Moment hierarchy for the spin-3/2 Heisenberg model on a partly bond-decorated square-kagome lattice, J = (1, 0.5)

Spins 3/2 sit on the infinite square-kagome lattice with an extra site on each bond of one kind. Its 2D cell has ten sites (A1, A2, B1 to B4, C1 to C4), and B3(0,−1) is B3 shifted by (0,−1) cells. Each cell's 16 bonds form two symmetry classes:
class 1, J₁ = 1: A1–B1, A1–B2, A1–B3(0,−1), A1–B4(0,−1), A2–B1(−1,0), A2–B2, A2–B3(−1,0), A2–B4 (original bonds, making a connected net)
class 2, J₂ = 0.5: B1–C1, B1–C2, B2–C2, B2–C4, B3–C1, B3–C3, B4–C3, B4–C4 (making octagons)
H = Σ J Sᵢ·Sⱼ counts each bond once, with ħ = 1. Bound the ground-state energy per site, e.

Bounds and proved ranges are rounded outwards (lower ends down, upper ends up), and a tiny safety margin can shift even round values. Gaps and percentages come from the printed numbers.

Let c₁, c₂ be the means of ⟨S·S⟩ over each class. Then e = 0.8 c₁ + 0.4 c₂. Squares give a first bound. Their four-spin terms cancel by S×S = iS, and an unbonded pair is given its extreme S·S.
Let S be A1's spin, and L₁ the sum over B1, B2, B3(0,−1), B4(0,−1). For U = −7S − 1.5 L₁ + iS×L₁ and V = 10.5 + S·L₁,
  0 ≤ U†·U + V² = 294 + 52S·L₁ + 6L₁².
On average S·L₁ = 4c₁ and L₁² ≤ 42, so 208c₁ ≥ −546.
Let S be B1's spin, and L₁ the sum over A1, A2(1,0) and L₂ the sum over C1, C2. For U = −7S − 1.5 L₁ − 1.5 L₂ + iS×(L₁ + L₂) and V = 10.5 + S·(L₁ + L₂),
  0 ≤ U†·U + V² = 294 + 52S·L₁ + 52S·L₂ + 6L₁² + 12L₁·L₂ + 6L₂².
On average S·L₁ = 2c₁, S·L₂ = 2c₂, L₁² ≤ 12, L₁·L₂ ≤ 9 and L₂² ≤ 12, so 104c₁ + 104c₂ ≥ −546.
Multiplying by 0.001923 and 0.003846 and adding gives e ≥ −3.14988 + R, with the remainder R = 0.00004 c₁ + 0.00002 c₂ (rounded away from zero). Since c₁ ≥ −15/4 and c₂ ≥ −15/4, R ≥ −0.00023. So e ≥ −3.1502.

Any state bounds e from above. These repeat a unit along the given cell vectors, perhaps with commuting or disjoint gates on top, so that interval arithmetic can evaluate them on the infinite lattice.
optimized unit | repeated by | e ≤
ten unentangled spins | (1,0) (0,1) | −2.7 + 10⁻⁶
ten spins with 16 commuting gates exp(−iθSᶻSᶻ), one a bond, in local axes | (1,0) (0,1) | −2.9575
one 8-site and two 1-site clusters | (1,0) (0,1) | −2.8710
two 8-site and four 1-site clusters joined by eight 2-site gates | (1,1) (1,−1) | −2.9472

The matrix ⟨P†Q⟩ over any list of operators is positive semidefinite in every state. A ground state averaged over symmetries keeps its energy, so entries can be equated under translations and 8 point operations, and many vanish or coincide by spin symmetries and time reversal. Optimizing over the remaining entries, or moments, is a semidefinite program, whose dual certificate is verified in interval arithmetic. Lists are centred on A1, B1 and C1, with 1 included, and reach is the sum of an operator's sites' distances from the centre, in bonds. For example, with A1, B1, B2 as sites 0 to 2, the matrix's real part, summed over components, includes
P \ Q | S₀ | S₁ | S₂ | iS₀×S₁ | iS₀×S₂
S₀ | 15/4 | c₁ | c₁ | −c₁ | −c₁
S₁ | c₁ | 15/4 | ⟨S₁·S₂⟩ | c₁ | 0
S₂ | c₁ | ⟨S₁·S₂⟩ | 15/4 | 0 | c₁
iS₀×S₁ | −c₁ | c₁ | 0 | 225/16 − c₁ − ⟨(S₀·S₁)²⟩ | (15/4)⟨S₁·S₂⟩ − Re⟨(S₀·S₁)(S₀·S₂)⟩
iS₀×S₂ | −c₁ | 0 | c₁ | (15/4)⟨S₁·S₂⟩ − Re⟨(S₀·S₁)(S₀·S₂)⟩ | 225/16 − c₁ − ⟨(S₀·S₂)²⟩

rung | operators added (how many at each centre) | moments | e ≥ | relative gap to −2.9575 | uncertified c₁, c₂ | seconds
1 | Sᵢ to reach 1 (5+5+3) | 9 | −4.5001 | 52% | −3.75, −3.75 | <0.1
2 | Sᵢ to reach 4 (49+41+33) | 128 | −4.5001 | 52% | −3.75, −3.75 | <0.1
3 | Sᵢ·Sⱼ on bonds to reach 3 (16+12+8) | 174 | −4.5001 | 52% | −3.75, −3.75 | <0.1
4 | Sᵢ×Sⱼ on bonds to reach 5 (32+28+18) | 399 | −3.0900 | 4.5% | −2.55, −2.62 | 0.2
5 | rank-2 SᵢSⱼ on bonds to reach 3 (16+12+8) | 399 | −3.0898 | 4.5% | −2.55, −2.62 | 0.3
6 | products of spins two steps apart to reach 2 (48+36+18) | 862 | −3.0411 | 2.8% | −2.52, −2.56 | 0.8
7 | three-spin products to reach 2 (24+24+4) | 1257 | −3.0362 | 2.7% | −2.52, −2.56 | 1
8 | Sᵢ to reach 6 (103+93+82); Sᵢ·Sⱼ on bonds to reach 5 (32+28+18); Sᵢ×Sⱼ on bonds to reach 9 (92+92+66); rank-2 SᵢSⱼ on bonds to reach 5 (32+28+18); three-spin products to reach 4 (80+64+32) | 4338 | −3.0278 | 2.4% | −2.51, −2.55 | 39
Rank 2 is the symmetric traceless part of the tensor product, and pairs two steps apart get all three products. Three-spin products live on connected triples, as Sᵢ(Sⱼ·Sₖ) and Sᵢ·(Sⱼ×Sₖ). The levels of a two-arm star require 2c₂ ≥ −6, but rungs 1, 2 and 3 have −7.50, −7.50 and −7.50. Rung 4 has −5.24.

Starting from rung 7's −3.0362, each group of operators is either dropped or extended by one shell, and the extensions' gains were used to choose rung 8:
operators | e ≥ if dropped | next reach (how many) | moments | e ≥ if extended
Sᵢ | −3.1028 | 5 (69+69+51) | 1691 | −3.0338
Sᵢ·Sⱼ on bonds | −3.0473 | 5 (32+28+18) | 1426 | −3.0358
Sᵢ×Sⱼ on bonds | −3.0925 | 7 (64+52+40) | 1747 | −3.0324
rank-2 SᵢSⱼ on bonds | −3.0362 | 5 (32+28+18) | 1426 | −3.0362
products of spins two steps apart | −3.0506 | 4 (120+108+66) | 2185 | −3.0342
three-spin products | −3.0411 | 3 (72+56+28) | 1827 | −3.0332
Dropping Sᵢ costs most, 0.0666 or 85% of that rung's gap. Of the extensions that were run, that of Sᵢ×Sⱼ on bonds gains most, 0.0038 or 4.8% of that rung's gap.

Rung 8 raises the −3.1502 worked out above to −3.0278, with a separate certificate that isn't printed. So −3.0278 ≤ e ≤ −2.9575, which is 0.2575 to 0.3278 below the unentangled state's −2.7. Quantum Monte Carlo on 1000 sites at temperature 1/20 gives an uncertified −3.0118 ± 0.0006, 23% of the way from the lower bound to the upper. Minimizing and maximizing a mean under rung 7 and e ≤ −2.9575 bounds it too.
symmetry-averaged mean | rung 8, uncertified | best trial state | proved range
c₁ | −2.508 | −2.457 | −2.577 to −2.329
c₂ | −2.554 | −2.481 | −2.735 to −2.241
S·S on A1–C2 (2 steps) | 2.160 | not run | ≥ 1.738
S·S on A1–C1 (2 steps) | 2.074 | not run | 1.636 to 2.235
S·S on A1–B3 (3 steps) | −1.924 | not run | −2.393 to −1.116
S·S on A1–B1(−1,0) (3 steps) | −1.897 | not run | −2.395 to −0.969
S·S on A1–C3 (4 steps) | 2.010 | not run | not run

At other values of J₂, rung 7 and a state with commuting gates, its repeating unit and angles chosen afresh for each row, give these bounds, beside the rung's uncertified means:
J₂ | e ≥ | e ≤ | relative gap | c₁ | c₂ | S·S on A1–C2
−0.1 | −2.2287 | −2.1838 | 2.1% | −2.57 | 2.11 | −1.99
0.1 | −2.2443 | −2.1887 | 2.5% | −2.57 | −2.35 | 2.09
0.3 | −2.6323 | −2.5655 | 2.6% | −2.55 | −2.48 | 2.14
0.7 | −3.4498 | −3.3578 | 2.7% | −2.49 | −2.61 | 2.17
0.9 | −3.8698 | −3.7633 | 2.8% | −2.46 | −2.64 | 2.17
1.3 | −4.7223 | −4.5838 | 3.0% | −2.41 | −2.68 | 2.17